Bottom of the lowest band, from local energies, in a hexagonal lattice with space group P6mm

A particle in the infinite continuum has H = −∇² + V, where

V = −0.1 C₁ − 0.1 C₂
C₁ = cos z
C₂ = [cos x + cos y + cos(x − y)] sin z

The coordinates are the phases bᵢ·r of the cell's reciprocal basis, so ∇² = ∂x² + ∂x∂y + ∂y² + 0.25∂z², with energies in units of ħ²b₁²/2m. Reciprocal vectors G = (h, j, l) have integer entries, and |G|² = h² + hj + j² + 0.25l². Bound the least energy E₀, which is measured from V's mean.

Bounds are rounded outwards (lower ones down, upper ones up). Percentages come from the printed numbers.

Term by term V ≥ −(0.1×1 + 0.1×3) = −0.4, and subdividing the cell proves V ≥ v = −0.317. To improve on E₀ ≥ −0.317, write H = (∇ + ∇S)†·(∇ + ∇S) + ε, with S real and periodic. Here ε = V + ∇²S − |∇S|² is the local energy of exp(−S). The first term is nonnegative and annihilates exp(−S), so min ε ≤ E₀ ≤ max ε (Barta).

Build S from C₁ and C₂. Each symmetrized wave C below has −∇²C = tC, so its coefficient in ∇Cᵢ·∇Cⱼ is that in CᵢCⱼ times (tᵢ + tⱼ − t)/2.

wave | t | size at most
C₁ | 0.25 | 1
C₂ | 1.25 | 3
C₃ = cos x + cos y + cos(x − y) | 1 | 3
C₄ = cos 2z | 1 | 1
C₅ = [cos x + cos y + cos(x − y)] cos 2z | 2 | 3
C₆ = [cos x + cos y + cos(x − y)] sin 2z | 2 | 3
C₇ = cos(2x − y) + cos(x − 2y) + cos(x + y) | 3 | 3
C₈ = cos 2x + cos 2y + cos(2x − 2y) | 4 | 3
C₉ = [cos(2x − y) + cos(x − 2y) + cos(x + y)] cos 2z | 4 | 3
C₁₀ = [cos 2x + cos 2y + cos(2x − 2y)] cos 2z | 5 | 3

C₁² = 1/2 + (1/2) C₄, so |∇C₁|² = 1/8 − (1/8) C₄
C₁C₂ = (1/2) C₆, so ∇C₁·∇C₂ = −(1/8) C₆
C₂² = 3/4 + (1/2) C₃ − (3/4) C₄ − (1/2) C₅ + (1/2) C₇ + (1/4) C₈ − (1/2) C₉ − (1/4) C₁₀, so |∇C₂|² = 15/16 + (3/8) C₃ − (9/16) C₄ − (1/8) C₅ − (1/8) C₇ − (3/16) C₈ + (3/8) C₉ + (5/16) C₁₀

For S = s₁C₁ + s₂C₂, ε has mean −0.125 s₁² − 0.9375 s₂², and its terms include C₁ times −0.1 − 0.25 s₁ and C₂ times −0.1 − 1.25 s₂.

The coefficients −0.4 and −0.08 would make ∇²S cancel V. Tuned for a term-by-term estimate, S = −0.38 C₁ − 0.08 C₂ gives
ε = −0.02405 − 0.005 C₁ − 0.0024 C₃ + 0.02165 C₄ + 0.0008 C₅ + 0.0076 C₆ + 0.0008 C₇ + 0.0012 C₈ − 0.0024 C₉ − 0.002 C₁₀.
The waves add up to at most 0.07825 in size, so E₀ ≥ −0.1023.

Tuned for the true minimum, S = −0.29 C₁ − 0.076 C₂ gives
ε = −0.0159275 − 0.0275 C₁ − 0.005 C₂ − 0.002166 C₃ + 0.0137615 C₄ + 0.000722 C₅ + 0.00551 C₆ + 0.000722 C₇ + 0.001083 C₈ − 0.002166 C₉ − 0.001805 C₁₀.
At (0, π/2, π/2), ε ≈ −0.0434, and subdivision proves −0.0460 ≤ ε ≤ 0.032 everywhere.

Since min ε is concave in S, it can be maximized numerically, and then proved by subdivision. The listed waves join S in order of their terms' sizes in the last ε above. The shortfall is measured from the upper end of −0.024409 ≤ E₀ ≤ −0.024408, which Ritz's method and a Schur complement give in 882 fully symmetric functions (the ground state is positive, so it has that symmetry).

waves in S | rounded coefficients of C₁, C₂ | E₀ ≥ | relative shortfall | time
C₁ and C₂ | −0.29, −0.076 | −0.0459 | 88% | 73 ms
+ C₄, C₆ | −0.36, −0.079 | −0.0373 | 53% | 0.1 s
+ C₃, C₉, C₁₀ | −0.36, −0.079 | −0.0305 | 25% | 0.8 s
+ C₅, C₇, C₈ | −0.36, −0.079 | −0.0280 | 15% | 0.5 s
+ 10 more from the previous row's ε | −0.38, −0.080 | −0.0256 | 4.9% | 0.7 s
+ 20 more from the previous row's ε | −0.38, −0.080 | −0.02489 | 2.0% | 1.6 s

The dual of the first row minimizes the energy over densities subject only to the uncertainty relation ⟨−∇²⟩ ≥ (1/64) ⟨C₁⟩²/⟨1/8 − (1/8) C₄⟩ and those for other mixtures of C₁ and C₂. These means are uncertified:

mean of | relaxed density | ground state
C₁ | 0.44 | 0.35
C₂ | 0.34 | 0.11
−∇² | 0.032 | 0.022

Second-order perturbation theory gives −0.1²×(1/2)/0.25 − 0.1²×(3/4)/1.25 ≈ −0.02600, which is provably too low, by about 6.5% of |E₀|.